A two-electron GaAs quantum dot in a magnetic field

Two electrons move in a continuous plane with ħω₀ = 1 meV of parabolic confinement and a perpendicular field of 1 T. GaAs is modelled by one band with m* = 0.067, dielectric constant 12.4 and |g*| = 0.44, taking 1 hartree = 27211.4 meV and μ_B = 0.057884 meV/T as exact. Is the ground state a singlet or a triplet?

Bounds on ε, on energies and on the fields at which levels change order are rounded outwards (lower ones down, upper ones up). Percentages come from the printed bounds.

In meV, ½ħω_c = 0.057884 × 1/0.067 = 0.863940, ħω = √(1² + 0.863940²) = 1.32151, and the effective hartree is 27211.4 × 0.067/12.4² = 11.8572. So the relative motion is p² + r²/4 + λ/r with λ = √(11.8572/1.32151) = 2.99541. If λ/r raises its lowest level of angular momentum m by ε, the energy is 1.32151(2 + m + ε) − 0.863940m, less 0.44 × 0.057884 × 1 = 0.025469 for the triplets of odd m. Only m ≥ 0 can win.

In the free state, Bazley gives ε ≥ min(λ/⟨r⟩, 2), and first order ε ≤ λ⟨r⟩/(2m + 1). The tangent 1/r ≥ 3/2a − r²/2a³ leaves an oscillator.
m | ⟨r⟩ | Bazley | a | tangent | first order
0 | √(π/2) | 2.000 | 2 | 2.2466 + 1(√0.2511 − 1), so 1.747 | 3.755
1 | (3/2)√(π/2) | 1.593 | 2.3 | 1.9535 + 2(√0.5076 − 1), so 1.378 | 1.878
2 | (15/8)√(π/2) | 1.274 | 2.7 | 1.6641 + 3(√0.6956 − 1), so 1.166 | 1.408

Now let f be that state times n powers of r. Rayleigh–Ritz gives upper bounds, and the inner projection λ/r ≥ λ|g⟩⟨g|r|g⟩⁻¹⟨g|, on the functions g = (free Hamiltonian − energy)f, gives lower ones.
m | at λ = 0 | simple bounds | n = 8
0 | 2.643 | [5.286, 7.606] | [5.70317, 5.70318]
1 | 3.075 | [5.180, 5.557] | [5.24829, 5.24830]
2 | 3.558 | [5.241, 5.419] | [5.30130, 5.30131]
The tangent at a = 3 puts m = 3 above 5.346 even with the Zeeman term, and rises by about 0.30 for each further m. So the ground state is the m = 1 triplet, with the m = 2 singlet 0.05300 to 0.05302 meV higher. Of the listed m, the simple bounds would leave m = 0, 1 and 2 open.

The first five m have these energies at other fields, where a higher m may lie lower.
B (T) | ħω | λ | m = 0 | m = 1 | m = 2 | m = 3 | m = 4
0 | √(1 + 0²) = 1.000 | 3.443 | [4.559, 4.560] | [4.859, 4.860] | [5.503, 5.504] | [6.288, 6.289] | [7.143, 7.144]
0.25 | √(1 + 0.2160²) = 1.023 | 3.404 | [4.643, 4.644] | [4.730, 4.731] | [5.181, 5.182] | [5.764, 5.765] | [6.431, 6.432]
0.5 | √(1 + 0.43197²) = 1.0893 | 3.299 | [4.882, 4.883] | [4.774, 4.775] | [5.066, 5.067] | [5.485, 5.486] | [6.002, 6.003]
1.5 | √(1 + 1.296²) = 1.637 | 2.691 | [6.781, 6.782] | [6.023, 6.024] | [5.907, 5.908] | [5.922, 5.923] | [6.110, 6.111]
2 | √(1 + 1.728²) = 1.996 | 2.437 | [7.970, 7.971] | [6.939, 6.940] | [6.696, 6.697] | [6.591, 6.592] | [6.696, 6.697]
3 | √(1 + 2.592²) = 2.778 | 2.066 | [10.453, 10.454] | [8.933, 8.934] | [8.504, 8.505] | [8.223, 8.224] | [8.230, 8.231]

These selected pairs of levels provably change order:
m | n | between (T) | width/upper end | time
0 and 1 | 2 | 0.23 and 0.97 | 76% | 0.33 s
0 and 1 | 3 | 0.3581 and 0.3600 | 0.53% | 0.27 s
0 and 1 | 4 | 0.35887 and 0.35889 | 0.0056% | 0.25 s
1 and 3 | 8 | 1.33083 and 1.33084 | 0.00075% | 0.32 s
1 and 2 | 8 | 1.14076 and 1.14077 | 0.00088% | 0.23 s